Exact dimer ground states of a spin-(3/2, 3/2, ½, ½) chain with two dimers per cell

Each cell n ∈ ℤ has spins aₙ, bₙ, cₙ and dₙ of lengths 3/2, 3/2, ½ and ½ (ħ = 1), in that order. With Tₙ = aₙ + bₙ and Uₙ = cₙ + dₙ,

H = D + λV, D = Σₙ [0.5 Tₙ² + 0.5 Uₙ²], V = Σₙ [cₙ·Tₙ₊₁ + bₙ·Uₙ + 2 bₙ₊₁·Uₙ].

Singlets on these dimers have energy 0. Bracket the range −λ₋ ≤ λ ≤ λ₊ in which no state is lower.

Bounds are rounded outwards (lower ones down, upper ones up), but values after ≈ are rounded to the nearest. Percentages come from the printed bounds.

If C is a spin, or a sum of spins, outside a dimer of total spin T, and has length at most ℓ, then −r T²/2 ≤ C·T ≤ ℓ T²/2, with r = 1 for ℓ = ½ and ℓ + 1 otherwise, the triplet being the worst case. H ≥ 0 as long as each dimer's term in D pays for its terms in λV.

For λ > 0, the terms of V, grouped by dimer, obey cₙ₋₁·Tₙ ≥ −Tₙ²/2 and (bₙ + bₙ₊₁)·Uₙ + bₙ₊₁·Uₙ ≥ −(4 + 5/2) Uₙ²/2, so λ₊ ≥ 2/13. H is also the sum of the translates of

0.5 T₂² + 0.375 U₁² + 0.125 U₂² + λ[c₁·T₂ + b₂·U₂ + 2 b₂·U₁],

which on c₁…d₂ first turns negative at |λ| = 0.4946 for total spin 0, 0.2913 for 1, 0.2802 for 2 and 0.8170 for 3 (and no sooner for any other), so λ₊ ≥ 0.28.

Any state with ⟨λV⟩ < 0 wins once |λ| > ⟨D⟩/|⟨V⟩|. Trial states that gained little or nothing are left out. As a product state that repeats every cell, couple c₁ + a₂ (spin 2) with b₂ to total spin ½, pointing up, so that ⟨c₁·b₂⟩ = −9/8, ⟨a₂·b₂⟩ = −27/8, ⟨cᶻ₁⟩ = 1/4, ⟨aᶻ₂⟩ = 3/4 and ⟨bᶻ₂⟩ = −1/2; point d₁ up. Per cell this has ⟨D⟩ = 5/4 and ⟨V⟩ = −7/2, so λ₊ ≤ 5/14 ≈ 0.3571. The best state of a finite run, with singlets elsewhere, gives λ₊ ≤ 0.3488 on c₁…b₂ (total spin 1), 0.3084 on a₁…b₂ (1) and 0.3072 on c₁…b₃ (1). Matrix-product states of bond dimension χ give λ₊ ≤ 1.5654/5.3716 ≤ 0.2915 (χ = 4) and 1.4799/5.1217 ≤ 0.289 (χ = 8). The shares printed above for c₁…d₂ are rounded, so its optimized bound below is higher. Sharing each term among its copies in a cluster, equally or optimally, gives these lower bounds on λ₊:

best cluster tried of each length | equal shares | optimized | short of 0.289 by | time
b₁…b₂ | 0.230 | 0.230 | 20% | 0.02 s
c₁…d₂ | 0.228 | 0.2803 | 3.0% | 0.03 s
c₁…a₃ | 0.228 | 0.2803 | 3.0% | 0.05 s
c₁…b₃ | 0.244 | 0.2830 | 2.1% | 0.6 s
c₁…c₃ | 0.244 | 0.2830 | 2.1% | 3 s

So 0.283 ≤ λ₊ ≤ 0.289. The lower bound comes from the row c₁…b₃, and the upper from the state with χ = 8, by separate certificates that are not printed.

For λ < 0, the terms of −V, grouped by dimer, obey −cₙ₋₁·Tₙ ≥ −(1/2) Tₙ²/2 and −(bₙ + bₙ₊₁)·Uₙ − bₙ₊₁·Uₙ ≥ −(3 + 3/2) Uₙ²/2, so λ₋ ≥ 2/9. H is also the sum of the translates of

0.5 T₂² + (1/3) U₁² + (1/6) U₂² + λ[c₁·T₂ + b₂·U₂ + 2 b₂·U₁],

which on c₁…d₂ first turns negative at |λ| = 0.3697 for total spin 1, 0.3499 for 2, 0.5515 for 3 and 0.8343 for 4 (and no sooner for any other), so λ₋ ≥ 0.349.

As a product state that repeats every cell, couple d₁ + b₂ (spin 2) with a₂ to total spin ½, pointing up, so that ⟨d₁·a₂⟩ = −9/8, ⟨a₂·b₂⟩ = −27/8, ⟨dᶻ₁⟩ = 1/4, ⟨bᶻ₂⟩ = 3/4 and ⟨aᶻ₂⟩ = −1/2; point c₁ up. Per cell this has ⟨D⟩ = 5/4 and ⟨V⟩ = 47/16, so λ₋ ≤ 20/47 ≈ 0.4255. Finite runs give λ₋ ≤ 0.4022 on a₁…b₂ (total spin 1) and 0.4004 on c₁…b₃ (1). Matrix-product states give λ₋ ≤ 1.4163/3.9174 ≤ 0.3616 (χ = 4) and 1.3511/3.7751 ≤ 0.3579 (χ = 8). The shares printed above for c₁…d₂ are rounded, so its optimized bound below is higher. Clusters give these lower bounds on λ₋:

best cluster tried of each length | equal shares | optimized | short of 0.3579 by | time
b₁…b₂ | 0.322 | 0.322 | 10% | 0.04 s
c₁…d₂ | 0.302 | 0.3501 | 2.2% | 0.04 s
c₁…a₃ | 0.302 | 0.3501 | 2.2% | 0.07 s
c₁…b₃ | 0.304 | 0.3520 | 1.6% | 0.7 s
c₁…c₃ | 0.304 | 0.3520 | 1.6% | 4 s

So 0.352 ≤ λ₋ ≤ 0.3579. The lower bound comes from the row c₁…b₃, and the upper from the state with χ = 8, by separate certificates that are not printed.